Anisotropic Rabi model with a Stark term and a Kerr term: which of two sectors lies lower

A doublet (σz = ±1, σ₊ = σ₋† = |↑⟩⟨↓|) couples to an untruncated oscillator a. In units of a's quantum,
H = a†a + 0.5σz + 0.25σz a†a + 0.5a†²a² + 0.4(aσ₊ + a†σ₋) + 0.2(a†σ₊ + aσ₋).
E₁ is the lowest energy among the states that H connects to |0,↓⟩ (no quanta), and E₂ the same for |0,↑⟩. Enclose E₂ − E₁.

Bounds are rounded outwards (lower ones down, upper ones up), and pivots are rounded down. Gaps come from the printed numbers.

First sector. aσ₊ annihilates |0,↓⟩, and a†σ₊ and a†σ₋ alternately generate |0,↓⟩, |1,↑⟩, |2,↓⟩, |3,↑⟩, |4,↓⟩, …. In this chain d(n) = ⟨n|H|n⟩ and β(n) = ⟨n−1|H|n⟩², counting sites from 0.
|2j,↓⟩: d(2j) = 2j − 0.5 − 0.25(2j) + 0.5(2j)(2j−1) = 2j² + 0.5j − 0.5, β(2j) = 0.16(2j).
|2j+1,↑⟩: d(2j+1) = (2j+1) + 0.5 + 0.25(2j+1) + 0.5(2j+1)(2j) = 2j² + 3.5j + 1.75, β(2j+1) = 0.04(2j+1).
Thus d = −0.5, 1.75, 2, 7.25, 8.5, 16.75, 19, 30.25, … and β = 0, 0.04, 0.32, 0.12, 0.64, 0.2, 0.96, 0.28, ….

Second sector. aσ₋ annihilates |0,↑⟩, and a†σ₋ and a†σ₊ alternately generate |0,↑⟩, |1,↓⟩, |2,↑⟩, |3,↓⟩, |4,↑⟩, ….
|2j,↑⟩: d(2j) = 2j + 0.5 + 0.25(2j) + 0.5(2j)(2j−1) = 2j² + 1.5j + 0.5, β(2j) = 0.04(2j).
|2j+1,↓⟩: d(2j+1) = (2j+1) − 0.5 − 0.25(2j+1) + 0.5(2j+1)(2j) = 2j² + 2.5j + 0.25, β(2j+1) = 0.16(2j+1).
Thus d = 0.5, 0.25, 4, 4.75, 11.5, 13.25, 23, 25.75, … and β = 0, 0.16, 0.08, 0.48, 0.16, 0.8, 0.24, 1.12, ….

In the first sector, ψ = (10, −1) has Σψ² = 101 and Σdψ² = −50 + 1.75 = −48.25, and the links subtract 2(10√0.04) ≥ 4, so ⟨H⟩ ≤ (−48.25 − 4)/101 ≤ −0.517. For any weight q > 0, a link can lower the energy by at most qψ(n)² + (β/q)ψ(n−1)², by a completed square. So H ≥ diag R, with R(n) = d(n) − q(n) − β(n+1)/q(n+1) and q(0) = 0. In the second sector, q(2j) = 1.25(2j) and q(2j+1) = 1.25(2j+1) give
R(2j) = 2j² + 1.5j + 0.5 − 1.25(2j) − 0.128 = 2j² − j + 0.372,
R(2j+1) = 2j² + 2.5j + 0.25 − 1.25(2j+1) − 0.032 = 2j² − 1.032.
Beyond site 3, R(n) ≥ R(4) = 6.372 ≥ x = −0.059, so there the pivots of H − x, eliminated inwards by p(n) = d(n) − x − β(n+1)/p(n+1), are at least q(n). From q(4) = 5, rounding down:
p(3): 4.809 − 0.16/5 → 4.777
p(2): 4.059 − 0.48/4.777 → 3.958
p(1): 0.309 − 0.08/3.958 → 0.288
p(0): 0.559 − 0.16/0.288 → 0.003
All are positive, so E₂ ≥ −0.059 > −0.517 ≥ E₁.

Conversely, for E₂, ψ = (36, −50, 4, −1) has Σψ² = 3813 and Σdψ² = 648 + 625 + 64 + 4.75 = 1341.75, and the links subtract 2(1800√0.16 + 200√0.08 + 4√0.48) ≥ 1558.6, so ⟨H⟩ ≤ (1341.75 − 1558.6)/3813 ≤ −0.056. For E₁, q(2j) = 2j and q(2j+1) = 2j+1 give
R(2j) = 2j² + 0.5j − 0.5 − 2j − 0.04 = 2j² − 1.5j − 0.54,
R(2j+1) = 2j² + 3.5j + 1.75 − (2j+1) − 0.16 = 2j² + 1.5j + 0.59.
Beyond site 3, R(n) ≥ R(4) = 4.46 ≥ x = −0.52, and from q(4) = 4:
p(3): 7.77 − 0.64/4 → 7.61
p(2): 2.52 − 0.12/7.61 → 2.504
p(1): 2.27 − 0.32/2.504 → 2.142
p(0): 0.02 − 0.04/2.142 → 0.001
Hence 0.458 ≤ E₂ − E₁ ≤ −0.056 + 0.52 = 0.464.

With more digits, and the two gaps' sum relative to the splitting of about 0.461:
last site kept | E₁ | E₂ | both gaps/splitting | decided | time
1 | [−0.5190, −0.5176] | [−0.066, −0.044] | 0.051 | yes | 6 ms
2 | [−0.518696, −0.518677] | [−0.05741, −0.05698] | 9.7e-4 | yes | 7 ms
3 | [−0.51868432, −0.51868416] | [−0.0573112, −0.0573089] | 5.3e-6 | yes | 6 ms
So 0.4613729 ≤ E₂ − E₁ ≤ 0.4613755 from the last row, against 0.75 without the coupling. The last row's upper states have ⟨a†a⟩ ≈ 0.00953 and ⟨σz⟩ ≈ −0.983, against ⟨a†a⟩ ≈ 0.665 and ⟨σz⟩ ≈ −0.316 (uncertified).

With the couplings scaled by λ:
λ | E₂ − E₁
0.25 | [0.714, 0.715]
0.5 | [0.639, 0.640]
0.75 | [0.552, 0.553]
1 | [0.461, 0.462]
1.25 | [0.370, 0.371]
1.5 | [0.279, 0.280]
2 | [0.106, 0.107]